A metal ion with 10 nuclei, in a field

An electron spin 1/2 has H = 100 Sᶻ + Σ A S·I (model values, MHz) with 1 × ⁵⁹Co (I = 7/2, A = 12), 1 × ¹⁹F (I = 1/2, A = 6), 6 × ¹⁴N (I = 1, A = 2) and 2 × ¹H (I = 1/2, A = −5). Bound the lowest energy E at M = Sᶻ + Σ Iᶻ = −13/2, 1/2 and 11/2.

Bounds are rounded outwards (lower ones down, upper ones up), and the pieces' minima and the coefficients in Hψ/ψ are rounded down. Gains and percentages come from the printed bounds.

A star of bonds has no sign problem, so by Perron–Frobenius each group's total spin K is maximal in the lowest state, K = (7/2, 1/2, 6, 1). Give each a piece A S·K + βSᶻ − μm, with m = Sᶻ + Kᶻ. These sum to H − μM if Σβ = 100 + 3μ, and then E ≥ μM + the sum of their minima. Their lower Breit–Rabi levels are −A/4 − μm − ½√(A²(K+½)² + 2Aβm + β²), or AK/2 ± β/2 − μm in the stretched states m = ±(K+½). With μ = 0, β = (69, 20, 11, 0) gives E ≥ −57.848 − 11.941 − 12.033 − 2.500 = −84.322 at every M.

Barta's bound is E ≥ min Hψ/ψ for any ψ > 0, with the off-diagonal elements made negative. View a group as 2K qubits with n up, and take ψ = Π zⁿ. To the diagonal energy, flip-flops add −Σ|A|z(2K − n)/2 with the electron up, and −Σ|A|n/(2z) with it down.

M = −13/2. The basis state Sᶻ = −1/2, Kᶻ = (3/2, −1/2, −6, −1) gives E ≤ −(100 + 12×3/2 − 6×1/2 − 2×6 + 5×1)/2 = −54. With μ = −4.9 the minima are:
  A = 12, β = 80, at m = 0: −3 − ½√(48² + 80²) ≥ −49.648
  A = 6, β = 3, at m = −1 (stretched): 1.5 − 1.5 − 4.9 ≥ −4.900
  A = 2, β = 10.3, at m = −13/2 (stretched): 6 − 5.15 − 31.85 ≥ −31.000
  A = −5, β = −8, at m = −3/2 (stretched): −2.5 + 4 − 7.35 ≥ −5.850
So E ≥ −49.648 − 4.900 − 31.000 − 5.850 + 31.85 = −59.548. With z = (2.07, 0.508, 0.127, 1), Hψ/ψ is at least:
  electron up, Σn = 4: −70.988 + 18.42n₁ + 4.524n₂ + 1.127n₃, least at (0, 0, 2, 2): −68.734
  electron down, Σn = 5: −24 − 8.899n₁ − 8.906n₂ − 8.875n₃, least at (4, 1, 0, 0): −68.502
So E ≥ −68.734 by Barta. Diagonalizing 48 states certifies [−59.4165, −59.4164], with ⟨Kᶻ⟩ ≈ (1.34, −0.44, −5.97, −0.99).

M = 1/2. The basis state Sᶻ = −1/2, Kᶻ = (7/2, 1/2, −2, −1) gives E ≤ −(100 + 12×7/2 + 6×1/2 − 2×2 + 5×1)/2 = −73. With μ = −1.1 the minima are:
  A = 12, β = 47, at m = 3: −3 + 3.3 − ½√(48² + 3384 + 47²) ≥ −44.133
  A = 6, β = 16, at m = 0: −1.5 − ½√(6² + 16²) ≥ −10.045
  A = 2, β = 36, at m = −5/2: −0.5 − 2.75 − ½√(13² − 360 + 36²) ≥ −19.871
  A = −5, β = −2.3, at m = −3/2 (stretched): −2.5 + 1.15 − 1.65 ≥ −3.000
So E ≥ −44.133 − 10.045 − 19.871 − 3.000 − 0.55 = −77.599. With z = (2.5, 2.5, 2.9, 1), Hψ/ψ is at least:
  electron up, Σn = 11: −128.3 + 21n₁ + 10.5n₂ + 3.9n₃, least at (0, 0, 9, 2): −93.2
  electron down, Σn = 12: −24 − 8.4n₁ − 4.2n₂ − 1.345n₃, least at (7, 1, 4, 0): −92.38
So E ≥ −93.2 by Barta. Diagonalizing 96 states certifies [−75.2756, −75.2755], with ⟨Kᶻ⟩ ≈ (3.44, 0.49, −1.95, −0.99).

M = 11/2. The basis state Sᶻ = −1/2, Kᶻ = (7/2, 1/2, 3, −1) gives E ≤ −(100 + 12×7/2 + 6×1/2 + 2×3 + 5×1)/2 = −78. With μ = −0.8 the minima are:
  A = 12, β = 54, at m = 3: −3 + 2.4 − ½√(48² + 3888 + 54²) ≥ −48.318
  A = 6, β = 17, at m = 0: −1.5 − ½√(6² + 17²) ≥ −10.514
  A = 2, β = 28.6, at m = 5/2: −0.5 + 2 − ½√(13² + 286 + 28.6²) ≥ −16.340
  A = −5, β = −2, at m = −3/2 (stretched): −2.5 + 1 − 1.2 ≥ −2.700
So E ≥ −48.318 − 10.514 − 16.340 − 2.700 − 4.4 = −82.272. With z = (3.62, 8.24, 26.7, 1), Hψ/ψ is at least:
  electron up, Σn = 16: −478.16 + 27.72n₁ + 27.72n₂ + 27.7n₃, least at (2, 0, 12, 2): −90.32
  electron down, Σn = 17: −24 − 7.658n₁ − 3.365n₂ − 1.038n₃, least at (7, 1, 9, 0): −90.313
So E ≥ −90.32 by Barta. Diagonalizing 60 states certifies [−80.0747, −80.0746], with ⟨Kᶻ⟩ ≈ (3.46, 0.49, 3.03, −0.99).

Each bound's distance from the upper end of E's enclosure, relative to that end's gain below the basis state. The last two bounds optimize a log ψ that is quadratic in the n's:
M | gain | pieces | Barta | quadratic, lower | quadratic, upper
−13/2 | 5.4164 | 2.4% | 172% | −59.4178 (0.026%) | −59.4163 (<0.01%)
1/2 | 2.2755 | 102% | 788% | −76.22 (42%) | −75.2683 (0.32%)
11/2 | 2.0746 | 106% | 494% | −80.70 (30%) | −80.0717 (0.14%)